Density-matrix conditions for a C₁₁H₁₁ anion with one pentagon in the extended Hubbard model

The neutral parent is C₁₁H₁₁, with the SMILES [CH2]C([CH2])=CC([CH2])=C1C=CC=C1. Its 11 carbons, numbered in that order, have one π orbital each, and the 11 bonds are 1–2–3, 4–5–6, 7–8–9–10–11, 2–4, 5–7 and 7–11. The Hamiltonian is H = −t Σ hᵢⱼ + U Σ nᵢ↑nᵢ↓ + V Σ (nᵢ − 1)(nⱼ − 1), where hᵢⱼ = Σσ (c†ᵢσ cⱼσ + h.c.) hops along a bond. Here t = 1, U = 4 and V = 1.5 on the bonds, so energies are in units of t.

We bound E₀, the lowest energy of this finite lattice model with 12 π electrons and any spin, by minimizing ⟨H⟩ under conditions that every two-electron density matrix obeys. The dual solutions are verified in interval arithmetic.

Bounds are rounded outwards (lower ones down, upper ones up, after a tiny safety margin that can shift even round values). Gaps, gains and their percentages come from the printed numbers.

The Hückel levels are −2.251, −1.834, −1.321, −0.618, −0.483, 0 (twice), 1.039, 1.618, 1.696 and 2.153, so 12 free electrons leave an open shell, with two in the two orbitals at 0. The best determinant found, with Sᶻ = 1, gives E₀ ≤ −4.180 and a Lanczos vector of spin 1 over 213,444 determinants gives E₀ ≤ −5.114, a correlation energy of 0.934.

Averaged over spin rotations and the four permutations of the atoms that preserve H, the one- and two-electron density matrices have 1645 distinct entries, which fix ⟨H⟩ and are tied by ⟨Σnᵢ⟩ = 12 and ⟨c†c(Σnᵢ − 12)⟩ = 0. Condition D asks for ⟨A†A⟩ ≥ 0 for every combination A of products cc, which gives blocks of 66 singlet and 55 triplet pairs. Alone, it lets all 66 electron pairs take the ground state of two electrons with the one-body terms divided by 11, after the products of charges are expanded. That energy is at least −1.0356 for a singlet and −1.0355 for a triplet, so E₀ ≥ 16.5 + 66×(−1.0356) = −51.8496. This puts 6.46 electrons in one orbital.

Q does the same for c†c†, and G for c†c less a constant, with 121 charge and 121 spin operators. T1 and T2 ask for ⟨A†A + AA†⟩ ≥ 0 with A made of ccc or of c†cc, in which three-electron terms cancel. Here their terms lie on at most two atoms or on one of the 14 connected triples. Symmetry splits the blocks further.

conditions | largest block | seconds | E₀ ≥ | gap/correlation energy
DQ | 40 | 3.7 | −11.954 | 732%
DG | 69 | 7.6 | −5.841 | 78%
DQG | 69 | 8.9 | −5.662 | 59%
DQG + T1 | 79 | 11 | −5.488 | 40%
DQG + T2 terms within a bond | 69 | 9.9 | −5.662 | 59%
DQG + T2 terms on any two atoms | 191 | 14 | −5.598 | 52%
DQG + T1 + T2 | 245 | 25 | −5.400 | 31%

The optima found violate the missing conditions by these lowest eigenvalues, for A with a unit vector of coefficients over distinct products of spin orbitals.

optimum | Q (singlet, triplet) | G (charge, spin) | T1 (spin ½, 3/2) | T2 (spin ½, 3/2)
D | −4.9, −4.9 | −29, −32 | −4.9, −2.3 | −25, −25
DQ | imposed | −2.2, −0.81 | −0.48, −0.43 | −2.1, −0.78
DG | −0.15, −0.0098 | imposed | −0.082, −0.025 | −0.099, −0.038
DQG | imposed | imposed | −0.034, −0.026 | −0.032, −0.023
DQG + T1 | imposed | imposed | imposed | −0.017, −0.013

A most violated T2 operator at the DQG optimum has 0.3%, 77.1% and 22.6% of its weight on one, two and three atoms. Of the 0.262 that T1 and T2 gain together, T1 alone brings 66% and T2 within bonds 0%. Taking one block out of DQG lowers its unrounded bound by 6.234 for G's charge block, 0.269 for G's spin block, 0.174 for Q's singlets, 0.038 for D's singlets, 0.009 for D's triplets and 0.005 for Q's triplets. Some of the uncertified optimal moments compare with the symmetry-averaged trial state's as follows.

moment | DQ | DQG | all five | trial state
⟨n₁⟩ | 1.336 | 1.066 | 1.054 | 1.014
⟨n₂⟩ | 0.931 | 1.024 | 1.005 | 0.995
⟨n₄⟩ | 1.142 | 1.101 | 1.097 | 1.053
⟨n₅⟩ | 0.999 | 1.012 | 1.002 | 0.983
⟨n₆⟩ | 1.146 | 1.096 | 1.093 | 1.071
⟨n₁↑n₁↓⟩ | 0.341 | 0.112 | 0.108 | 0.082
⟨n₂↑n₂↓⟩ | 0.100 | 0.181 | 0.178 | 0.168
⟨n₄↑n₄↓⟩ | 0.163 | 0.172 | 0.188 | 0.155
⟨n₅↑n₅↓⟩ | 0.062 | 0.179 | 0.187 | 0.174
⟨n₆↑n₆↓⟩ | 0.150 | 0.144 | 0.145 | 0.138
⟨h₁₂⟩ | 0.821 | 1.064 | 1.047 | 1.062
⟨h₂₄⟩ | 0.536 | 0.887 | 0.931 | 0.878
⟨h₄₅⟩ | 0.386 | 0.988 | 1.027 | 0.989
⟨h₅₆⟩ | 0.402 | 1.199 | 1.148 | 1.214
⟨h₅₇⟩ | 0.244 | 0.746 | 0.813 | 0.747
⟨S₁·S₂⟩ | −0.136 | −0.295 | −0.268 | −0.272
⟨S₂·S₄⟩ | −0.109 | −0.199 | −0.187 | −0.178
⟨S₄·S₅⟩ | −0.064 | −0.229 | −0.214 | −0.203
⟨S₅·S₆⟩ | −0.069 | −0.336 | −0.295 | −0.307
natural occupation 5 | 1.133 | 1.724 | 1.757 | 1.825
natural occupation 6 | 1.060 | 1.132 | 1.117 | 1.002
natural occupation 7 | 1.034 | 1.075 | 1.045 | 1.000
natural occupation 8 | 0.980 | 0.192 | 0.194 | 0.178

As the electron number N varies, the first three rungs give these lower bounds.

N | best determinant | trial spin | E₀ ≤ | DQ | DG | DQG | last gap/correlation energy
9 | −8.434 | 1/2 | −9.158 | −15.084 | −9.993 | −9.937 | 108%
10 | −7.605 | 1 | −8.447 | −15.954 | −9.337 | −9.276 | 98%
11 | −6.546 | 3/2 | −7.414 | −16.501 | −7.984 | −7.923 | 59%
12 | −4.180 | 1 | −5.114 | −11.954 | −5.841 | −5.662 | 59%
13 | −1.069 | 1/2 | −2.067 | −7.099 | −3.008 | −2.562 | 50%